Bazley's bounds for two electrons on a 4-sphere

Two electrons on the surface of a 4-sphere in ℝ⁵ have H = −½(∇₁² + ∇₂²) + V, with V = 1/r along the chord r, for unit radius. For a radius of 1 bohr the energy is E hartree. E is the second level of symmetry ¹Fᵉ, whose states are functions of r times (ζ₁z₂ − ζ₂z₁)(ζ₁² − ζ₂²), with ζ = x + iy.

Bounds are rounded outwards (lower ones down, upper ones up). Gaps come from the printed numbers.

Write the state as f(r) times the free state with orbital momenta 1 and 3. On f, H = 11 + K + V, and means ⟨…⟩ have the weight r⁷(4 − r²)³ on [0, 2]. Here Krᵏ = ¼k(k + 14) rᵏ − k(k + 6) rᵏ⁻², so Kr² = −16 + 8r² and Kr⁴ = −40r² + 18r⁴. ⟨Krᵏ⟩ = 0 and ⟨r⟩ = 1792/1287 give ⟨r⁻¹⟩ = 320/429, ⟨r²⟩ = 2, ⟨r³⟩ = 7168/2431, ⟨r⁴⟩ = 40/9, ⟨r⁵⟩ = 28672/4199, ⟨r⁶⟩ = 32/3, ⟨r⁷⟩ = 16384/969, ⟨r⁸⟩ = 896/33 and ⟨r⁹⟩ = 327680/7429.

K has eigenfunctions f₀ = 1, f₁ = 1 − (1/2)r² and f₂ = 1 − (9/8)r² + (9/32)r⁴, at 0, 8 and 18, and ⟨f₁²⟩ = ⟨1 − r² + (1/4)r⁴⟩ = 1 − 2 + 10/9 = 1/9 and ⟨f₂²⟩ = ⟨1 − (9/4)r² + (117/64)r⁴ − (81/128)r⁶ + (81/1024)r⁸⟩ = 1 − 9/2 + 65/8 − 27/4 + 189/88 = 1/44. If P projects on the first n, Schwarz's inequality gives Bazley's V ≥ P(PV⁻¹P)⁻¹P. K plus this smaller operator is an n × n matrix with all other levels untouched, so its levels are lower bounds. V⁻¹ = r needs
⟨f₀|r|f₀⟩ = ⟨r⟩ = 1792/1287
⟨f₀|r|f₁⟩ = ⟨r − (1/2)r³⟩ = 1792/1287 − 3584/2431 = −1792/21879
⟨f₁|r|f₁⟩ = ⟨r − r³ + (1/4)r⁵⟩ = 1792/1287 − 7168/2431 + 7168/4199 = 62720/415701
⟨f₀|r|f₂⟩ = ⟨r − (9/8)r³ + (9/32)r⁵⟩ = 1792/1287 − 8064/2431 + 8064/4199 = −1792/415701
⟨f₁|r|f₂⟩ = ⟨r − (13/8)r³ + (27/32)r⁵ − (9/64)r⁷⟩ = 1792/1287 − 896/187 + 24192/4199 − 768/323 = −6400/415701
⟨f₂|r|f₂⟩ = ⟨r − (9/4)r³ + (117/64)r⁵ − (81/128)r⁷ + (81/1024)r⁹⟩ = 1792/1287 − 16128/2431 + 4032/323 − 3456/323 + 25920/7429 = 290560/9561123.
Normalized, V⁻¹ ≈ [[1.392, −0.2457, −0.02859], [−0.2457, 1.358, −0.3064], [−0.02859, −0.3064, 1.337]], which is inverted before rounding.
For n = 2, inverting and adding K gives [[0.7419, 0.1342], [0.1342, 8.7607]], with second eigenvalue 4.7513 + √(4.0094² + 0.1342²) ≈ 8.763 < 18, so E − 11 ≥ 8.762.
For n = 3, inverting and adding K gives [[0.745, 0.146, 0.049], [0.146, 8.805, 0.188], [0.049, 0.188, 18.792]], with second eigenvalue 8.804 < 30, so E − 11 ≥ 8.804.

From above, ⟨1/r − (1/2)r⟩ = 320/429 − 896/1287 = 64/1287 and ⟨1/r − r + (1/4)r³⟩ = 320/429 − 1792/1287 + 1792/2431 = 1984/21879 give the Ritz matrix [[0.746, 0.149], [0.149, 8.816]], with second eigenvalue 4.781 + √(4.035² + 0.149²) ≈ 8.819. Here are the bounds on E − 11, with gaps relative to V's shift of this level, about 0.814.
n | lower | upper | gap
2 | 8.762 | 8.819 | 7.0%
3 | 8.8042 | 8.8142 | 1.2%
4 | 8.8110 | 8.8138 | 0.34%
8 | 8.813564 | 8.813655 | 0.011%
16 | 8.8136509 | 8.8136528 | 0.00023%
32 | 8.813652682 | 8.813652708 | 3.2×10⁻⁶%
Even functions miss the cusp f′(0)/f(0) = 1/7. Inner projections and Rayleigh–Ritz on 6 powers of r, odd ones included (20 ms), give 8.8136527055 ≤ E − 11 ≤ 8.8136527073. Altogether 19.8136527055 ≤ E ≤ 19.8136527073.